Half molecule, half atom: a lower bound for (t, d, K⁻)

With rounded mass ratios and Coulomb forces alone, (t, d, K⁻) has masses 5.7, 15/4 and 1 and charges 1, 1 and −1. In the 3D continuum (ħ = 1),
H = 5p₁²/57 + 2p₂²/15 + p₃²/2 + 1/r₁₂ − 1/r₁₃ − 1/r₂₃.
E is the bottom of the spectrum at zero total momentum.

Final and intermediate bounds are rounded outwards (lower ones down, upper ones up), with their coefficients and those of P rounded in the safe direction. Gaps come from the printed bounds.

1. The split. H is the sum of a molecule with 1 and 2 fixed and an atom with 3 fixed, so E is at least the sum of their lowest energies:
H′ = p₃²/2 + 0.84(1.05/r₁₂ − 1/r₁₃ − 1/r₂₃),
H″ = 5p₁²/57 + 2p₂²/15 + 0.118/r₁₂ − 0.16/r₁₃ − 0.16/r₂₃.
By scaling, H′ is at least 0.84² times the least value of ε + 1.05/R, where ε is the lowest level of h = −∇²/2 − 1/r₁ − 1/r₂ with centres R apart.

2. The molecule at a few distances. Put ξ = (r₁ + r₂)/R, η = (r₂ − r₁)/R, x = η² and ψ = (ξ + c)^σ·e^(−pξ)P(x), with σ = 2R/(2p) − 1. Then hψ/ψ + 2p²/R² = (GP/P − f)/(2r₁r₂), where y = 1/(ξ + c),
f = σ[2pc + σ + 1 − 2(p(c² − 1) + cσ)y + (σ − 1)(c² − 1)y²] and GP = (1 − x)(p²P − 2P′ − 4xP″) + 4xP′.
By Barta's inequality, P > 0 and GP ≥ P·max f prove that h is at least −2p²/R². P comes from the power series, and a polynomial is nonnegative on [0, 1] if its coefficients' running sums are.
R = 1.4, p = 1.14: σ = 2.8/2.28 − 1 ≈ 0.22807, and c = 0.9 gives f ≤ 0.749 + 0.006y + 0.034y² ≤ 0.762 for 0 < y ≤ 1/1.9. P = 1 + 0.26x has GP − 0.762P = 0.0176 + 0.400176x − 0.337896x² ≥ 0. So R²ε ≥ −2.5992.
R = 3.6, p = 2.35: σ = 7.2/4.7 − 1 ≈ 0.53191, and c = 0.9 gives f ≤ 3.065 − 0.034y + 0.048y² ≤ 3.065 for 0 < y ≤ 1/1.9. P = 1 + 1.22x + 0.4x² has GP − 3.065P = 0.0175 − 0.00435x + 2.24555x² − 2.209x³ ≥ 0. So R²ε ≥ −11.045.
R = 8.5, p = 4.78: σ = 17/9.56 − 1 ≈ 0.77824, and c = 0.9 gives f ≤ 8.080 + 0.324y + 0.033y² ≤ 8.260 for 0 < y ≤ 1/1.9. P = 1 + 7.29x + 10.6x² + 6.67x³ + 2.41x⁴ has GP − 8.260P = 0.0084 + 0.041036x − 0.027796x² + 0.291588x³ + 56.279216x⁴ − 55.064644x⁵ ≥ 0. So R²ε ≥ −45.6968.

3. Between them. R²ε is concave, since in units of R the operator R²h is linear in R. So it lies above its chords, and for U = ε + 1.05/R:
R ≤ 0.75: the united atom gives R²ε ≥ −2R², and U ≥ −0.6.
0.75 to 1.4: R²ε ≥ 0.576 − 2.268R, so U ≥ 0.576/R² − 1.218/R ≥ −0.644, with the minimum at R ≈ 0.946.
1.4 to 3.6: R²ε ≥ 2.775 − 3.839R, so U ≥ 2.775/R² − 2.789/R ≥ −0.701, with the minimum at R ≈ 1.99.
3.6 to 8.5: R²ε ≥ 14.414 − 7.072R, so U ≥ 14.414/R² − 6.022/R ≥ −0.629, with the minimum at R ≈ 4.79.
R ≥ 8.5: ε rises with R (Lieb and Simon), so U ≥ −45.6968/8.5² ≥ −0.633.
So H′ ≥ −0.84²·0.701 ≥ −0.4947.

4. The atom. Without 0.118/r₁₂ the ground state is exp(−0.912r₁₃ − 0.6r₂₃), at −0.07296 − 0.048 = −0.12096, and the next level is 0.036 higher. The bare ground state has ⟨r₁₂⟩ = 3/1.824 + 3/1.2 − (3·0.912² + 7·0.912·0.6 + 3·0.6²)/(2·1.512³) ≤ 3.074, so by Cauchy–Schwarz 0.118/r₁₂ is at least 0.118/3.074 times its projector. That lifts this one state and leaves the next level where it is.
H″ ≥ −0.12096 + min(0.118/3.074, 0.036) ≥ −0.0850. Together, E ≥ −0.4947 − 0.0850 = −0.5797.

5. Bazley's bound on the whole of H. With p₃² dropped, the bare state exp(−5.7r₁₃ − 15r₂₃/4) has ⟨r₁₂⟩ ≤ 0.4918, and the same projection gives E ≥ −4.725 + min(1/0.4918, 45/32) ≥ −3.3188.

6. A trial state. Any state's mean energy bounds E from above. Put r₁₂ = x + y, r₁₃ = x + z, r₂₃ = y + z, with volume r₁₂r₁₃r₂₃ dx dy dz. For the weight exp(−αx − βy − γz), let Π = αβγ. In units of 1/Π³, the overlap (the integral of 1) is 2(α + β + γ)(αβ + αγ + βγ) − 4Π, and the integral of 1/r₁₂ is 2α²β² + (α + β + γ)Π. By parts, ψ = e^(−F) has ⟨p²⟩ = ⟨∇²F⟩/2. Take ψ = exp(−r₁₂/2 − 6r₁₃).
ψ² has (α, β, γ) = (13, 1, 12), Π = 156 and overlap 2·26·181 − 4·156 = 8788. 1/r₁₂ gives 2·13² + 4056 = 4394, 1/r₁₃ gives 2·156² + 4056 = 52728 and 1/r₂₃ gives 2·12² + 4056 = 4344.
Then p₁² gives (1/2)·4394 + 6·52728 = 318565, p₂² gives (1/2)·4394 = 2197 and p₃² gives 6·52728 = 316368. The kinetic energy is (5/57)·318565 + (2/15)·2197 + (1/2)·316368 = 17710017/95 and the net attraction is −4394 + 52728 + 4344 = 52678.
Multiplying the exponents by λ gives ⟨H⟩ ≤ 21.214λ² − 5.9943λ. At λ ≈ 0.1413, E ≤ −5.9943²/(4·21.214) ≤ −0.4234. That fails to prove binding: an atom with the other particle far away does better, E ≤ −57/134 ≤ −0.4253.

Result: −0.5797 ≤ E ≤ −0.4253. Relative to the separate atom's binding, 0.4253, the gaps are 36.3% (molecule plus atom) and 680% (Bazley).